Weighted cluster bounds for the extended Hubbard model of poly(2,5-pentalenylene oxide)

An infinite chain of C8H4O units is modelled by one π orbital on each of the sites A, B, C, D, E, F, G, L (carbon); M (two-coordinate oxygen). Each cell's bonds, with the far end's cell offset in brackets, are of four types:
  α: A–B, A–C, F–L, G–L, with t = 2.4
  β: B–D, C–E, D–F, E–G, with t = 2.4
  γ: D–E, with t = 2.2
  δ: L–M, M–A(1), with t = 1.8
Coordination numbers are 3 for A, D, E and L, and 2 for B, C, F, G and M.

  H = Σ_bonds [−t T_ij + V q_i q_j] + Σ_sites [(U/2) q_i² + ε q_i],

with T_ij = Σ_σ (c†_iσ c_jσ + h.c.) and q_i = n_i − Z_i. Here V = 4 and U = 10; ε = 0, Z = 1 on A, B, C, D, E, F, G and L; ε = −2, Z = 2 on M. Energies are in eV. There is n = 1 electron per site (the neutral chain has 10 per cell, so it is doped), and e is the ground-state energy per site. How well do clusters of 2 to 7 sites bound e from below?

Bounds are rounded outwards (lower ones down, upper ones up), and levels are rounded down unless marked “about”. Unless stated otherwise, gaps and percentages come from the printed numbers.

Single bonds. Sharing each site's terms equally among its bonds writes H − μ Σ q_i, with μ = −3, as a sum of two-site operators h.
  α, 4 per cell (1 = A, 2 = B): h = −2.4 T_12 + 4 q_1 q_2 + (5/3) q_1² + 2.5 q_2² + q_1 + 1.5 q_2. With N = 0 to 4 electrons the lowest levels are 17/3, −1.5725, −4.7425, 10/3 − (2/15)√349 ≥ 0.8424 and 32/3.
  β, 4 per cell (1 = B, 2 = D): h = −2.4 T_12 + 4 q_1 q_2 + 2.5 q_1² + (5/3) q_2² + 1.5 q_1 + q_2. The levels are 17/3, −1.5725, −4.7425, 10/3 − (2/15)√349 ≥ 0.8424 and 32/3.
  γ, 1 per cell (1 = D, 2 = E): h = −2.2 T_12 + 4 q_1 q_2 + (5/3)(q_1² + q_2²) + (q_1 + q_2). The levels are 16/3, −23/15, −4.7460, 7/15 and 28/3.
  δ, 2 per cell (1 = L, 2 = M): h = −1.8 T_12 + 4 q_1 q_2 + (5/3) q_1² + 2.5 q_2² + q_1 + 0.5 q_2. The levels are 53/3, 5.6883, −1.8055, 1/3 − (1/15)√754 ≥ −1.4973 and 8/3.
A cell has ⟨Σ q_i⟩ = −1, so e ≥ [4 × (−4.7425) + 4 × (−4.7425) − 4.746 + 2 × (−1.8055) + 3]/9 ≥ −4.8108.

Upper bounds come from trial states. Uncorrelated sites, filled at random so as to minimize just the on-site terms, have energy 89/144. A Hartree–Fock state (local spins up to 0.26, a net spin of 0.04 per site, densities that differ by up to 0.14 on equivalent sites) gives e ≤ −1.2256. Matrix-product states of bond dimension 16, 40 and 100 give e ≤ −1.4092, −1.4824 and −1.4903. A gap is the distance from a lower bound to −1.4903, relative to the energy 89/144 + 1.4903 ≈ 2.1084 gained over the uncorrelated sites.

Anderson's clusters. Averaging a ground state over the lattice's symmetries keeps its energy and gives equivalent terms equal means. The equivalent sites are A ~ L, B ~ C ~ F ~ G and D ~ E. So if a cluster operator h has the same total coefficient, for each type of term, as one cell of H − μ Σ q_i, then 9e + μ = ⟨h⟩, which is at least the lowest level λ of h over all sectors of particle number and Sᶻ. Each bound has its own best μ, and a cluster's means refer to a mixture of the lowest states of h with the right density. Several clusters (I, II, …) may share h, and then their λ add. In equal sharing, each of them counts once for every symmetric copy that it has per cell. The table gives the lower bound on e when each total is shared equally, and when the shares are optimized. Sites are named by position, so B1 is site B of cell 1.
row | sites | shape | bonds | largest sector | equal weights | optimized | gap | seconds
(a) | A0 B0 D0; B0 D0 E0; F0 L0 M0 | path; path; path | 1α 1β; 1β 1γ; 1α 1δ | 9 | −3.0930 | −2.6400 | 55% | 0.5
(b) | A0 B0 D0; L0 M0 A1; B0 D0 E0 | path; path; path | 1α 1β; 2δ; 1β 1γ | 9 | −3.1532 | −2.6260 | 54% | 0.3
(c) | A0 B0 D0 E0; F0 G0 L0 M0; A0 B0 D0 F0 | path; star; path | 1α 1β 1γ; 2α 1δ; 1α 2β | 36 | −2.7742 | −2.3293 | 40% | 0.7
(d) | D0 F0 L0 M0; B0 D0 E0 F0; F0 G0 L0 M0 | path; star; star | 1α 1β 1δ; 2β 1γ; 2α 1δ | 36 | −2.4565 | −2.0884 | 28% | 0.6
(e) | D0 E0 F0 L0 M0; A0 B0 C0 D0 F0; F0 G0 L0 M0 A1 | path; path; tree | 1α 1β 1γ 1δ; 2α 2β; 2α 2δ | 100 | −2.5414 | −2.2452 | 36% | 1
(f) | D0 E0 F0 L0 M0; F0 G0 L0 M0 A1; A0 B0 D0 E0 F0 | path; tree; tree | 1α 1β 1γ 1δ; 2α 2δ; 1α 2β 1γ | 100 | −2.5837 | −1.9982 | 24% | 3
(g) | D0 E0 F0 G0 L0 M0; B0 D0 F0 L0 M0 A1 | 5-ring, one dangling site; path | 2α 2β 1γ 1δ; 1α 2β 2δ | 400 | −2.4796 | −1.7704 | 13% | 3
(h) | B0 D0 E0 F0 G0 L0 M0; D0 E0 F0 G0 L0 M0 A1 | 5-ring, two dangling sites; 5-ring, two dangling sites | 2α 3β 1γ 1δ; 2α 2β 1γ 2δ | 1225 | −1.8846 | −1.6678 | 8.4% | 9
With equal weights (e), (f) and (g) each lose to some smaller cluster. Optimized, (g) with 6 sites beats every equal-weight row.

Number the sites as listed, from 1. Row (b) has bonds α 12, β 23 in I, δ 12 23 in II and β 12, γ 23 in III. In its certificate, at μ = −2.36, h is the sum over rows of the coefficient times the average of the operators.
operators | equal share | mean at equal shares (uncertified) | optimized coefficient, rounded
T_ij on β bonds, total −9.6:
  I: T_23 | 1/2 | 0.62 | −7.71
  III: T_12 | 1/2 | 1.74 | −1.89
q_i² on A and L, total 10:
  I: q_1² | 2/3 | 0.48 | 7.64
  II: q_1², q_3² | 1/3 | 0.32 | 2.36
q_i² on B, C, F and G, total 20:
  I: q_2² | 1/2 | 0.50 | 19.53
  III: q_1² | 1/2 | 0.43 | 0.47
q_i² on D and E, total 10:
  I: q_3² | 1/3 | 0.08 | 1.74
  III: q_2² | 1/3 | 0.46 | 6.79
  III: q_3² | 1/3 | 0.36 | 1.47
q_i q_j on β bonds, total 16:
  I: q_2 q_3 | 1/2 | −0.05 | 12.58
  III: q_1 q_2 | 1/2 | −0.40 | 3.42
q_i on A and L, total 4.72:
  I: q_1 | 2/3 | 0.06 | 1.83
  II: q_1, q_3 | 1/3 | 0.24 | 2.89
q_i on B, C, F and G, total 9.44:
  I: q_2 | 1/2 | −0.08 | 9.03
  III: q_1 | 1/2 | −0.28 | 0.41
q_i on D and E, total 4.72:
  I: q_3 | 1/3 | 0.02 | 2.35
  III: q_2 | 1/3 | 0.22 | 1.92
  III: q_3 | 1/3 | −0.30 | 0.45
The terms that leave no choice add −9.6 T_12 + 16 q_1 q_2 on I; −3.6(T_12 + T_23)/2 + 5 q_2² + 8(q_1 q_2 + q_2 q_3)/2 + 0.36 q_2 on II; −2.2 T_23 + 4 q_2 q_3 on III.
With 0, 1, 2, … electrons the lowest levels are about 44.28, −0.60, −19.778, −19.773, −19.772, 9.63, 70.70 on I; 34.75, 11.69, −1.87, −2.244, −2.240, −0.31, 5.25 on II; 13.37, 0.13, −3.983, −3.978, −3.969, 2.07, 18.93 on III. The proved minima give e ≥ [−19.7785 − 2.2436 − 3.9828 + 2.36]/9 ≥ −2.6273. A separate certificate, not shown, has less rounded coefficients, and its own minima over all particle numbers give −2.6260. Equal weights let ⟨T_12⟩ in III exceed ⟨T_23⟩ in I by 1.12, and the optimum brings both to about 1.17.

Reweighting (b) gains 0.5272, or 32% of its gap at equal weights. By the unrounded bounds of separate runs, reweighting only T_ij gives 34% of that gain, only q_i² gives 20%, only q_i gives 17% and only q_i q_j gives 2%. Reweighting all but T_ij gives 76%, all but q_i² gives 51%, all but q_i gives 75% and all but q_i q_j gives 96%.

The gap 1.1357 of (b) splits among the terms of H by the difference of their uncertified means:
term | coefficient per site | mean in the bound | in the best trial state | part of the gap
T_ij on α bonds | −16/15 | 1.512 | 1.045 | 0.498
T_ij on β bonds | −16/15 | 1.168 | 1.088 | 0.085
T_ij on γ bonds | −11/45 | 1.454 | 0.570 | 0.216
T_ij on δ bonds | −0.4 | 1.068 | 0.548 | 0.208
q_i² on A and L | 10/9 | 0.364 | 0.359 | −0.006
q_i² on B, C, F and G | 20/9 | 0.440 | 0.386 | −0.120
q_i² on D and E | 10/9 | 0.373 | 0.387 | 0.016
q_i² on M | 5/9 | 0.454 | 0.179 | −0.153
q_i q_j on α bonds | 16/9 | −0.275 | −0.157 | 0.210
q_i q_j on β bonds | 16/9 | −0.201 | −0.167 | 0.060
q_i q_j on γ bonds | 4/9 | −0.244 | −0.101 | 0.064
q_i q_j on δ bonds | 8/9 | −0.188 | −0.069 | 0.106
q_i on M | −2/9 | −0.390 | −0.173 | −0.048

Result: −1.6678 ≤ e ≤ −1.4903 eV, a gap of 8.4%. The lower bound comes from row (h), by a separate certificate that is not shown. The best mean-field energy found, −1.2256, is too high by 0.2647 to 0.4422.